A particle in a convex heptagon

The vertices are A(1, 0), B(4, 1), C(5, 2), D(3, 5), E(1, 5), F(0, 3) and G(0, 1). Bound the lowest eigenvalue λ of the continuum −∇² with hard walls.

Bounds are rounded outwards (lower ones down, upper ones up), and mean energies are rounded up. Gaps and errors come from the printed bounds.

Each side has a linear function d that vanishes on it, and a point's distance from it is d/|∇d|.

side | function | length | value at (2, 3) | length/distance
AB | d₁ = 3y + 1 − x | √10 | 8 | 5/4
BC | d₂ = y + 3 − x | √2 | 4 | 1/2
CD | d₃ = 19 − 3x − 2y | √13 | 7 | 13/7
DE | d₄ = 5 − y | 2 | 2 | 1
EF | d₅ = 2x + 3 − y | √5 | 4 | 5/4
FG | d₆ = x | 2 | 2 | 1
GA | d₇ = x + y − 1 | √2 | 4 | 1/2

The area is S = 17.5, the perimeter P = 15.832, and the last column adds up to Q = 7.3571. As 7d₁ + 5d₃ + 11d₅ = 135, the inradius is R ≤ 135/(7√10 + 5√13 + 11√5) ≤ 2.085. With j = 2.4048255… the first zero of J₀, the classical inequalities for convex regions give:

name | inequality | bound
Hersch | λ ≥ (π/2R)² | 0.5675
Makai | λ ≥ (πP/4S)² | 0.5048
Faber–Krahn | λ ≥ πj²/S | 1.038
Pólya–Szegő | λ ≤ j²Q/2S | 1.216
Pólya | λ ≤ (πP/2S)² | 2.020

Next, |∇ψ|² = (4/55)(∂xψ − 3∂yψ)² + (3/35)(2∂xψ − ∂yψ)² + (5/77)(3∂xψ + 2∂yψ)². The longest chords in these directions are (3/2)×(1, −3) (between E and (5/2, 1/2)), (11/5)×(2, −1) (between C and (3/5, 21/5)) and (17/13)×(3, 2) (between G and (51/13, 47/13)). On a chord t×v, the squared derivative along v costs at least π²/t², so λ ≥ π²(16/495 + 15/847 + 845/22253) ≥ 0.8685.

Barta's bound is the infimum of −∇²φ/φ for a positive φ. With φ = d₁^0.55 d₂^0.5 d₃^0.85 d₄^0.35 d₅^0.9 d₆^0.1 d₇^0.75 that ratio is

2.475/d₁² + 0.5/d₂² + 1.6575/d₃² + 0.2275/d₄² + 0.45/d₅² + 0.09/d₆² + 0.375/d₇² − 2.2/(d₁d₂) + 2.805/(d₁d₃) + 1.155/(d₁d₄) + 4.95/(d₁d₅) + 0.11/(d₁d₆) − 1.65/(d₁d₇) − 0.85/(d₂d₃) + 0.35/(d₂d₄) + 2.7/(d₂d₅) + 0.1/(d₂d₆) − 1.19/(d₃d₄) + 6.12/(d₃d₅) + 0.51/(d₃d₆) + 6.375/(d₃d₇) − 0.63/(d₄d₅) + 0.525/(d₄d₇) − 0.36/(d₅d₆) − 1.35/(d₅d₇) − 0.15/(d₆d₇).

Exact Bernstein coefficients on 17 triangles show it to be at least 0.786. At (1.8, 2.3), where d = (6.1, 3.5, 9, 2.7, 4.3, 1.8, 3.1), it is 0.7881. This bound is below Faber–Krahn's.

Crouzeix–Raviart elements prove λ₂ ≥ 2.63, so Temple's bound is mean − variance/(2.63 − mean). The trial states are d₁d₂d₃d₄d₅d₆d₇ times a polynomial. The mean energy and variance below belong to the polynomial that is best for Temple, and Rayleigh's upper bound has its own.

degree | terms | mean | variance | Temple | Rayleigh | gap/Rayleigh | time
0 | 1 | 1.258 | 0.715 | 0.736 | 1.258 | 41% | 6 ms
1 | 3 | 1.216 | 0.646 | 0.759 | 1.180 | 36% | 7 ms
2 | 6 | 1.2332 | 0.6234 | 0.786 | 1.133 | 31% | 10 ms
4 | 15 | 1.247 | 0.522 | 0.869 | 1.111 | 22% | 20 ms
6 | 28 | 1.258 | 0.462 | 0.921 | 1.104 | 17% | 30 ms
8 | 45 | 1.2531 | 0.412 | 0.953 | 1.1020 | 14% | 50 ms

Lehmann–Goerisch with 846 quintic finite-element functions gives 1.100392 ≤ λ ≤ 1.100394. Measured from the latter, Temple's error at degree 8 is about 92 times Rayleigh's. At F, with 153.4°, ψ grows as r^1.17, but these polynomials as r².